A moment hierarchy for spins 1/2 on a tube of 8 stacked triangles

All 24 sites have spin s = 1/2. H = Σ J Sᵢ·Sⱼ over 45 bonds:
J = 1 on 1–2, 1–3, 1–4, 2–3, 2–5, 3–6, 4–5, 4–6, 4–7, 5–6, 5–8, 6–9, 7–8, 7–9, 7–10, 8–9, 8–11, 9–12, 10–11, 10–12, 10–13, 11–12, 11–14, 12–15, 13–14, 13–15, 13–16, 14–15, 14–17, 15–18, 16–17, 16–18, 16–19, 17–18, 17–20, 18–21, 19–20, 19–21, 19–22, 20–21, 20–23, 21–24, 22–23, 22–24, 23–24
It has 1.7×10⁷ states and 12 site symmetries. Enclose its ground-state energy E₀.

Bounds are rounded outwards (lower ones down, upper ones up). Gaps and percentages come from the printed bounds.

Luttinger–Tisza. As a matrix, J + diag(μ) ⪰ 0 for μ = 2 on {1,2,3,22,23,24} and 3 on {4…21}. Then H + ½Σ μSᵢ² is a sum of squares, and E₀ ≥ −½Σ μ s(s+1) = −½(6×2×0.75 + 18×3×0.75) ≥ −24.750. With s² instead, unentangled states have ⟨H⟩ ≥ −8.250.

Or split H into solvable pieces and their symmetry images, and add up the minima. S(A) sums the spins on the sites A:
  0.5 S₄·S(1,5,6,7) ≥ −0.5×(1/2)×(2 + 1) = −0.75 [6 images]
  0.5 S₁₀·S(7,11,12,13) ≥ −0.5×(1/2)×(2 + 1) = −0.75 [6 images]
  0.5 S₇·S(8,9,10) ≥ −0.5×(1/2)×(3/2 + 1) = −0.625 [6 images]
  0.5 S(1,2,3)² ≥ 0.5×(1/2)×(3/2) = 0.375; likewise S(22,23,24)²
  0.5 S₄·S(1,7) ≥ −0.5×(1/2)×(1 + 1) = −0.5; likewise S₅·S(2,8), S₆·S(3,9), S₁₉·S(16,22), S₂₀·S(17,23) and S₂₁·S(18,24)
Pairs in several pieces get their full J: 2×0.5 = 1 on 1–4, 4–5, 4–7, 7–8, 7–10, 10–11, 10–13 (and pairs equivalent by symmetry). Subtract the squares' s(s+1) terms, 3×0.75 = 2.25. So E₀ ≥ −6×0.75 − 6×0.75 − 6×0.625 + 2×0.375 − 6×0.5 − 2.25 = −17.25. Luttinger–Tisza's optimum would make 0.5 S₄·S(1,5,6,7) ≈ −1.12, below its minimum.

Singlets on 1–4, 2–5, 3–6, 7–10, 8–11, 9–12, 13–16, 14–17, 15–18, 19–22, 20–23, 21–24 give E₀ ≤ −12×0.75 = −9.

Matrix-product states of spin 0 keeping 10, 30 and 100 multiplets (1 s) certify E₀ ≤ −13.251, −13.271 and −13.271. From below, minimize ⟨H⟩ over moments that obey ⟨O†O⟩ ≥ 0 for O in a growing span of operators, and two commutator conditions that any ground state meets. Quadratics are Sᵢ·Sⱼ, Sᵢ×Sⱼ and the symmetric traceless tensors SᵢᵃSⱼᵇ. Gaps are relative to the best trial energy, −13.271:
  the identity and the 24 spins, which is Luttinger–Tisza with the best μ (36 moments, <0.1 s): E₀ ≥ −24.750, gap 86%
  + quadratics on the 45 bonds (314 moments, 0.1 s): E₀ ≥ −14.270, gap 7.5%
  + quadratics on 105 pairs within distance 2 (1136 moments, 1 s): E₀ ≥ −13.982, gap 5.4%
  + ⟨[H, Sᵢ·Sⱼ×Sₖ]⟩ = 0 on connected sites (1136 moments, 1 s): E₀ ≥ −13.968, gap 5.3%
  + ⟨[O†, [H, O]]⟩ ≥ 0 on bonds (1136 moments, 1 s): E₀ ≥ −13.815, gap 4.1%
So −0.5757 ≤ E₀/24 ≤ −0.5529. Entanglement gains at least −8.25 + 13.271 = 5.021, and the enclosure's width, 0.544, is 11% of that.

The quadratics gain 10.768 in reaching −13.982. That bound falls to −14.089 (under 1% of the gain lost) without Sᵢ·Sⱼ, falls to −14.223 (2% of the gain lost) without Sᵢ×Sⱼ and falls to −14.018 (under 1% of the gain lost) without the tensors.

Uncertified mean ⟨Sᵢ·Sⱼ⟩ in the last relaxation (trial state in brackets), for 78 of the 276 pairs:
  distance 1: −0.223 (−0.211) on 6 pairs like 1–2, −0.511 (−0.539) on 6 pairs like 1–4, −0.189 (−0.188) on 6 pairs like 4–5, −0.339 (−0.268) on 6 pairs like 4–7, −0.219 (−0.191) on 6 pairs like 7–8, −0.420 (−0.485) on 6 pairs like 7–10, −0.210 (−0.189) on 6 pairs like 10–11
  distance 2: 0.127 (0.127) on 12 pairs like 1–5
  distance 3: −0.104 (−0.078) on 12 pairs like 1–8
  distance 4: 0.094 (0.062) on 12 pairs like 1–11
The pieces' gap of 30% arises as the trial state's unrounded correlations give 0.5 S₄·S(1,5,6,7) ≈ −0.59 against −0.75, 0.5 S₁₀·S(7,11,12,13) ≈ −0.57 against −0.75, 0.5 S₇·S(8,9,10) ≈ −0.43 against −0.625, 0.5 S(1,2,3)² ≈ 0.49 against 0.375 and 0.5 S₄·S(1,7) ≈ −0.40 against −0.5.

With ⟨H⟩ at most the trial energy, quadratics and commutators certify that in any ground state ⟨Sᵢ·Sⱼ⟩, averaged over the 6 pairs like 4–5, is in [−0.232, −0.094], out of [−0.75, 0.25]. Likewise S(S+1) ≤ 7.1, so the total spin is at most 2.